Casimir inequalities for the spin-(½, 1, ½) Heisenberg three-leg triangular strip

Each cell n ∈ ℤ has spins aₙ, bₙ and cₙ of lengths ½, 1 and ½ (ħ = 1), and

H = Σₙ [aₙ·aₙ₊₁ + bₙ·bₙ₊₁ + cₙ·cₙ₊₁ + 2 (aₙ·bₙ + bₙ·cₙ + bₙ·aₙ₊₁ + cₙ·bₙ₊₁)].

Bound the ground-state energy per cell, e, in exact rationals by adding angular momenta.

Bounds and percentage ranges are rounded outwards (lower ends down, upper ends up), but a fraction's decimal after ≈ is rounded to the nearest. The gap and percentages come from the printed bounds.

Averaged over n, let x = ⟨aₙ·aₙ₊₁ + cₙ·cₙ₊₁⟩/2, y = ⟨bₙ·bₙ₊₁⟩ and z = ⟨aₙ·bₙ + bₙ·cₙ + bₙ·aₙ₊₁ + cₙ·bₙ₊₁⟩/4, so that e = 2x + y + 8z. A block here is two groups of spins, with one coupling inside each and one between them. The pairs in a group of total length A add up to [A(A + 1) − Σs(s + 1)]/2, and groups of lengths A ≥ B have a scalar product in [−B(A + 1), AB]. A block's lowest level, averaged over its images under the lattice's symmetries, is a linear inequality on the means, and a linear program combines these.

Single bonds give x ≥ −3/4, y ≥ −2 and z ≥ −1, so e ≥ −3/2 − 2 − 8 = −23/2 = −11.5.

Blocks of three spins:
- With a₁ + a₂ of length 0 or 1, b₁·(a₁ + a₂) + 2 a₁·a₂ is at least 0 − 3/2 = −3/2 or −2 + 1/2 = −3/2, so x + z ≥ −3/4 (the last optimum had −7/4).
- (b₁ + c₁ + b₂)² ≥ 3/4 (spin ½ or more) puts its three pairs' sum at or above (3/4 − 2×2 − 3/4)/2, so y + 2z ≥ −2 (was −4).
- With b₁ + b₂ of length 0, 1 or 2, 4 c₁·(b₁ + b₂) + b₁·b₂ is at least 0 − 2 = −2, −4 − 1 = −5 or −6 + 1 = −5, so y + 8z ≥ −5 (was −10).
Then e = 2(x + z) + (1/3)(y + 2z) + (2/3)(y + 8z) ≥ −3/2 − 2/3 − 10/3 = −11/2 = −5.5. An optimal point is x = −1/4, y = −1, z = −1/2.

Blocks of four spins:
- With b₁ + a₂ of length ½ or 3/2, 3 (a₁ + b₂)·(b₁ + a₂) + 5 b₁·a₂ is at least −15/4 − 5 = −35/4 or −45/4 + 5/2 = −35/4, so 3x + 3y + 11z ≥ −35/4 (was −37/4).
Then e = (1/8)(3x + 3y + 11z) + (13/8)(x + z) + (5/8)(y + 8z) ≥ −35/32 − 39/32 − 25/8 = −87/16 = −5.4375. An optimal point is x = −7/32, y = −3/4, z = −17/32. Such blocks of five or six gain nothing in x, y and z alone.

Bring in the uncoupled p = ⟨aₙ·bₙ₊₁ + bₙ·cₙ₊₁ + bₙ·aₙ₊₂ + cₙ·bₙ₊₂⟩/4, which must cancel in the end:
- With a₁ + b₁ + b₂ of length ½, 3/2 or 5/2, 3 a₂·(a₁ + b₁ + b₂) + a₁·b₁ + a₁·b₂ + b₁·b₂ is at least −9/4 − 2 = −17/4, −15/4 − 1/2 = −17/4 or −21/4 + 2 = −13/4, so 3x + y + 7z + p ≥ −17/4.
- With a₁ + b₁ + b₂ of length ½, 3/2 or 5/2, 5 a₂·(a₁ + b₁ + b₂) + a₁·b₁ + a₁·b₂ + b₁·b₂ is at least −15/4 − 2 = −23/4, −25/4 − 1/2 = −27/4 or −35/4 + 2 = −27/4, so 5x + y + 11z + p ≥ −27/4.
- a₁·b₂ ≤ ½×1, so p ≤ 1/2.
Then e = (3/7)(3x + y + 7z + p) + (1/7)(5x + y + 11z + p) + (3/7)(y + 8z) − (4/7)p ≥ −51/28 − 27/28 − 15/7 − 2/7 = −73/14 ≈ −5.2143. An optimal point is x = −3/28, y = −3/7, z = −4/7, p = 1/2.

Bring in the uncoupled q = ⟨cₙ·aₙ₊₁⟩ and r = ⟨aₙ·cₙ + cₙ·aₙ₊₂⟩/2, which must cancel in the end:
- With b₁ + a₂ + c₂ + a₃ and c₁ + b₂ of lengths (½, ½), (½, 3/2), (3/2, ½), (3/2, 3/2), (5/2, ½) or (5/2, 3/2), 9 (c₁ + b₂)·(b₁ + a₂ + c₂ + a₃) + 3 (b₁·a₂ + b₁·c₂ + b₁·a₃ + a₂·c₂ + a₂·a₃ + c₂·a₃) + 19 c₁·b₂ is at least −31, −7, −31, −25, −28 or −31, so 12x + 9y + 58z + 6p + 12q + 12r ≥ −31.
- With c₁ + a₂ + b₂ of length 0, 1 or 2, (b₁ + c₂ + a₃)·(c₁ + a₂ + b₂) + 3 (c₁·a₂ + c₁·b₂ + a₂·b₂) is at least 0 − 21/4 = −21/4, −3 − 9/4 = −21/4 or −6 + 15/4 = −9/4, so 2x + y + 10z + 3q + 2r ≥ −21/4.
- With b₁ + c₁ + c₂ of length 0, 1 or 2, −4 a₃·(b₁ + c₁ + c₂) + b₁·c₁ + b₁·c₂ + c₁·c₂ is at least 0 − 7/4 = −7/4, −2 − 3/4 = −11/4 or −4 + 5/4 = −11/4, so x + z − 3p − 4q − 4r ≥ −11/4.
- With a₁ + a₂ of length 0 or 1, −2 c₁·(a₁ + a₂) + a₁·a₂ is at least 0 − 3/4 = −3/4 or −1 + 1/4 = −3/4, so x − 2q − 2r ≥ −3/4.
- c₁·a₂ ≤ ½×½, so q ≤ 1/4.
Then e = (1/17)(12x + 9y + 58z + 6p + 12q + 12r) + (6/17)(2x + y + 10z + 3q + 2r) + (2/17)(x + z − 3p − 4q − 4r) + (8/17)(x − 2q − 2r) + (2/17)(y + 8z) − (6/17)q ≥ −31/17 − 63/34 − 11/34 − 6/17 − 10/17 − 3/34 = −171/34 ≈ −5.0294. An optimal point is x = −1/68, y = −3/17, z = −41/68, p = 15/68, q = 1/4, r = 2/17.

All two-group blocks of up to six among seven consecutive spins (ordered a₁, b₁, c₁, a₂, …), with 9 unknowns, give e ≥ −4.9999 from 8 inequalities, a separate certificate that is not printed. The uncoupled p, q and r were picked with hindsight, by trying subsets of the means in this program's certificate.

From above, take products of blocks in which two groups at full length are coupled to their least total spin. The projection theorem gives the moments, and a bond between blocks has their product. Periods of 1, 2 and 3 cells were searched.
- Single spins, repeated every cell: point a₁, c₁ up and b₁ down. Then x = 1/4, y = 1 and z = −1/2, so e ≤ −5/2 = −2.5.
- Pairs, repeated every two cells: couple b₁ with a₁ to total spin ½, pointing up, so that ⟨a₁·b₁⟩ = −1, ⟨bᶻ₁⟩ = 2/3 and ⟨aᶻ₁⟩ = −1/6; likewise b₂ with c₂, pointing up; point c₁, a₂ down. Then x = 1/12, y = 4/9 and z = (−2×1 − 4×1/3 − 2×1/9)/8 = −4/9, so e ≤ −53/18 ≈ −2.9444.
- Up to four spins, repeated every cell: couple a₁ + c₁ (spin 1) with b₁ to a singlet, so that, for example, ⟨a₁·b₁⟩ = −1. Then x = 0, y = 0 and z = (−2×1 + 2×0)/4 = −1/2, so e ≤ −4.

Numerically, weighted clusters of 10 spins certify e ≥ −4.7041 (0.7 s for the best cluster tried), and a matrix-product state of bond dimension 32 certifies e ≤ −4.6950 (1 s). The gap between the rational bounds −4.9999 (from all two-group blocks) and −4 is 1.00, about 21% of |e| ≈ 4.6950. By the numerical bounds, the rational lower bound's own error is 29 to 31% of that gap.

The matrix-product state has x = 0.0936, y = 0.3628, z = −0.6556, p = −0.0181, q = 0.2487 and r = 0.1021 (uncertified). Its excess over −171/34 is the sum of each inequality's slack times its multiplier:

inequality | slack | multiplier | product
12x + 9y + 58z + 6p + 12q + 12r ≥ −31 | 1.4646 | 1/17 | 0.0862
2x + y + 10z + 3q + 2r ≥ −21/4 | 0.1943 | 6/17 | 0.0686
x + z − 3p − 4q − 4r ≥ −11/4 | 0.8391 | 2/17 | 0.0987
x − 2q − 2r ≥ −3/4 | 0.1420 | 8/17 | 0.0668
y + 8z ≥ −5 | 0.1180 | 2/17 | 0.0139
q ≤ 1/4 | 0.0013 | 6/17 | 0.0005

These products, from the rounded means, add up to 0.3347.

With coupling J on the z bonds, e = 2x + y + 4Jz. Keep to coupled pairs. Other blocks then matter too:
- a₂·(a₁ + a₃) ≥ −½×(1 + 1), so x ≥ −1/2.
- b₂·(b₁ + b₃) ≥ −1×(2 + 1), so y ≥ −3/2.
- b₁·b₂ ≤ 1×1, so y ≤ 1.

J | optimal x, y, z | e ≥
0 to 7/6 | −1/2, −3/2, −1/4 | −5/2 − J
7/6 to 5/2 | −7/32, −3/4, −17/32 | −19/16 − (17/8)J
5/2 to 4 | 0, 1, −3/4 | 1 − 3J